Moment hierarchy for the spin-1/2 Heisenberg model on the staggered dimer cubic lattice, J = (0.4, 0.2, 1)

Spins 1/2 sit on the infinite staggered dimer cubic lattice. Its 3D cell has two sites (A1, A2), and A2(−1,1,1) is A2 shifted by (−1,1,1) cells. Each cell's six bonds form three symmetry classes:
class 1, J₁ = 0.4: A1–A2 (making dimers)
class 2, J₂ = 0.2: A1–A2(−1,1,1) (making dimers)
class 3, J₃ = 1: A1–A2(−1,0,0), A1–A2(0,0,1), A1–A2(−1,1,0), A1–A2(0,1,1) (making sheets)
H = Σ J Sᵢ·Sⱼ counts each bond once, with ħ = 1. Bound the ground-state energy per site, e.

Bounds and proved ranges are rounded outwards (lower ends down, upper ends up), and a tiny safety margin can shift even round values. Gaps and percentages come from the printed numbers.

Let c₁, c₂, c₃ be the means of ⟨S·S⟩ over each class. Then e = 0.2 c₁ + 0.1 c₂ + 2c₃. Squares give a first bound. Their four-spin terms cancel by S×S = iS, and an unbonded pair is given its extreme S·S.
Let S be A1's spin, and L₁ the spin of A2, L₂ the spin of A2(−1,1,1) and L₃ the sum over A2(−1,0,0), A2(0,0,1), A2(−1,1,0), A2(0,1,1). For U = −3.2 S − 0.18 L₁ − 0.09 L₂ − 0.5 L₃ + iS×(0.36 L₁ + 0.17 L₂ + L₃) and V = 1.6 + S·(0.36 L₁ + 0.17 L₂ + L₃),
  0 ≤ U†·U + V² = 10.24 + 4.3488 S·L₁ + 2.1485 S·L₂ + 10.8 S·L₃ + 0.1296 L₁² + 0.1242 L₁·L₂ + 0.72 L₁·L₃ + 0.029775 L₂² + 0.345 L₂·L₃ + L₃².
On average S·L₁ = c₁, S·L₂ = c₂, S·L₃ = 4c₃, L₁² = 0.75, L₁·L₂ ≤ 0.25, L₁·L₃ ≤ 1, L₂² = 0.75, L₂·L₃ ≤ 1 and L₃² ≤ 6, so 4.3488 c₁ + 2.1485 c₂ + 43.2 c₃ ≥ −2792893/160000.
Multiplying by 0.0463 gives e ≥ −0.8082 + R, with the remainder R = −0.00135 c₁ + 0.00053 c₂ − 0.00016 c₃ (rounded away from zero). Since c₁ ≤ 1/4, c₂ ≥ −3/4 and c₃ ≤ 1/4, R ≥ −0.00078. So e ≥ −0.8090.

Any state bounds e from above. These repeat a unit along the given cell vectors, perhaps with commuting or disjoint gates on top, so that interval arithmetic can evaluate them on the infinite lattice.
optimized unit | repeated by | e ≤
two unentangled spins | (1,0,0) (0,1,0) (0,0,1) | −0.575 + 10⁻⁶
two spins with 6 commuting gates exp(−iθSᶻSᶻ), one a bond, in local axes | (1,0,0) (0,1,0) (0,0,1) | −0.7017
one 16-site cluster | (2,0,0) (1,−2,0) (0,1,2) | −0.6737
one 14-site cluster joined by two 4-site and one 3-site gate | (2,−1,0) (1,0,2) (0,2,1) | −0.7067

The matrix ⟨P†Q⟩ over any list of operators is positive semidefinite in every state. A ground state averaged over symmetries keeps its energy, so entries can be equated under translations and 16 point operations, and many vanish or coincide by spin symmetries and time reversal. Optimizing over the remaining entries, or moments, is a semidefinite program, whose dual certificate is verified in interval arithmetic. The list is centred on A1, with 1 included, and reach is the sum of an operator's sites' distances from the centre, in bonds. For example, with A1, A2, A2(−1,1,1) as sites 0 to 2, the matrix's real part, summed over components, includes
P \ Q | S₀ | S₁ | S₂ | iS₀×S₁ | iS₀×S₂
S₀ | 3/4 | c₁ | c₂ | −c₁ | −c₂
S₁ | c₁ | 3/4 | ⟨S₁·S₂⟩ | c₁ | 0
S₂ | c₂ | ⟨S₁·S₂⟩ | 3/4 | 0 | c₂
iS₀×S₁ | −c₁ | c₁ | 0 | 3/8 − (1/2)c₁ | (1/2)⟨S₁·S₂⟩
iS₀×S₂ | −c₂ | 0 | c₂ | (1/2)⟨S₁·S₂⟩ | 3/8 − (1/2)c₂

rung | operators added (how many) | moments | e ≥ | relative gap to −0.7067 | uncertified c₁, c₂, c₃ | seconds
1 | Sᵢ to reach 1 (7) | 7 | −1.7251 | 144% | −0.75, −0.75, −0.75 | <0.1
2 | Sᵢ to reach 3 (63) | 63 | −1.7251 | 144% | −0.75, −0.75, −0.75 | <0.1
3 | Sᵢ·Sⱼ on bonds to reach 3 (36) | 117 | −1.1028 | 56% | −0.43, −0.41, −0.49 | <0.1
4 | Sᵢ×Sⱼ on bonds to reach 5 (114) | 505 | −0.7602 | 7.6% | −0.23, −0.21, −0.35 | 0.8
5 | rank-2 SᵢSⱼ on bonds to reach 3 (36) | 505 | −0.7602 | 7.6% | −0.23, −0.21, −0.35 | 0.8
6 | products of spins two steps apart to reach 2 (99) | 1243 | −0.7456 | 5.5% | −0.22, −0.19, −0.34 | 2
7 | three-spin products to reach 2 (60) | 1349 | −0.7447 | 5.4% | −0.22, −0.20, −0.34 | 4
8 | Sᵢ to reach 4 (129); Sᵢ·Sⱼ on bonds to reach 7 (264); rank-2 SᵢSⱼ on bonds to reach 5 (114); three-spin products to reach 4 (228) | 4061 | −0.7392 | 4.6% | −0.22, −0.19, −0.34 | 41
Rank 2 is the symmetric traceless part of the tensor product, and pairs two steps apart get all three products. Three-spin products live on connected triples, as Sᵢ(Sⱼ·Sₖ) and Sᵢ·(Sⱼ×Sₖ). The levels of a three-arm star require c₁ + 2c₃ ≥ −1.25, but rungs 1, 2 and 3 have −2.25, −2.25 and −1.41. Rung 4 has −0.93.

Starting from rung 7's −0.7447, each group of operators is either dropped or extended by one shell, and the extensions' gains were used to choose rung 8:
operators | e ≥ if dropped | next reach (how many) | moments | e ≥ if extended
Sᵢ | −0.7652 | 4 (129) | 1870 | −0.7421
Sᵢ·Sⱼ on bonds | −0.7447 | 5 (114) | 1687 | −0.7446
Sᵢ×Sⱼ on bonds | −0.7598 | 7 (264) | 2500 | −0.7405
rank-2 SᵢSⱼ on bonds | −0.7447 | 5 (114) | 1687 | −0.7447
products of spins two steps apart | −0.7507 | not run | – | –
three-spin products | −0.7456 | 3 (180) | 1652 | −0.7416
Dropping Sᵢ costs most, 0.0205 or 54% of that rung's gap. Of the extensions that were run, that of Sᵢ×Sⱼ on bonds gains most, 0.0042 or 11% of that rung's gap. Adding Sᵢ·Sⱼ on bonds gained 0.6223 at first, but none of that is lost by dropping them now.

Rung 8 raises the −0.8090 worked out above to −0.7392, with a separate certificate that isn't printed. So −0.7392 ≤ e ≤ −0.7067, which is 0.1317 to 0.1642 below the unentangled state's −0.575. Quantum Monte Carlo on 1024 sites at temperature 1/40 gives an uncertified −0.7208 ± 0.0001, 57% of the way from the lower bound to the upper. Minimizing and maximizing a mean under rung 7 and e ≤ −0.7067 bounds it too.
symmetry-averaged mean | rung 8, uncertified | best trial state | proved range
c₁ | −0.216 | −0.180 | −0.374 to −0.010
c₂ | −0.194 | −0.180 | −0.348 to 0.013
c₃ | −0.338 | −0.326 | −0.351 to −0.303
S·S on A1–A1(1,0,0) (2 steps) | 0.179 | not run | 0.005 to 0.239
S·S on A1–A1(0,1,0) (2 steps) | 0.216 | not run | 0.149 to 0.246
S·S on A1–A2(0,1,0) (3 steps) | −0.181 | not run | −0.284 to 0.018
S·S on A1–A2(−1,0,1) (3 steps) | −0.179 | not run | not run
S·S on A1–A1(1,1,0) (4 steps) | 0.176 | not run | not run

At other values of the spin S, rung 7 and a state with commuting gates, its repeating unit and angles chosen afresh for each row, give these bounds, beside the rung's uncertified means, all divided by S²:
S | e/S² ≥ | e/S² ≤ | relative gap | c₁ | c₂ | c₃ | S·S on A1–A1(1,0,0)
1 | −2.6150 | −2.5408 | 2.9% | −0.95 | −0.91 | −1.17 | 0.87
3/2 | −2.5034 | −2.4577 | 1.9% | −0.97 | −0.94 | −1.11 | 0.91
2 | −2.4498 | −2.4172 | 1.3% | −0.98 | −0.96 | −1.08 | 0.93
5/2 | −2.4185 | −2.3933 | 1.1% | −0.99 | −0.97 | −1.06 | 0.95
3 | −2.3980 | −2.3774 | 0.87% | −0.99 | −0.97 | −1.05 | 0.96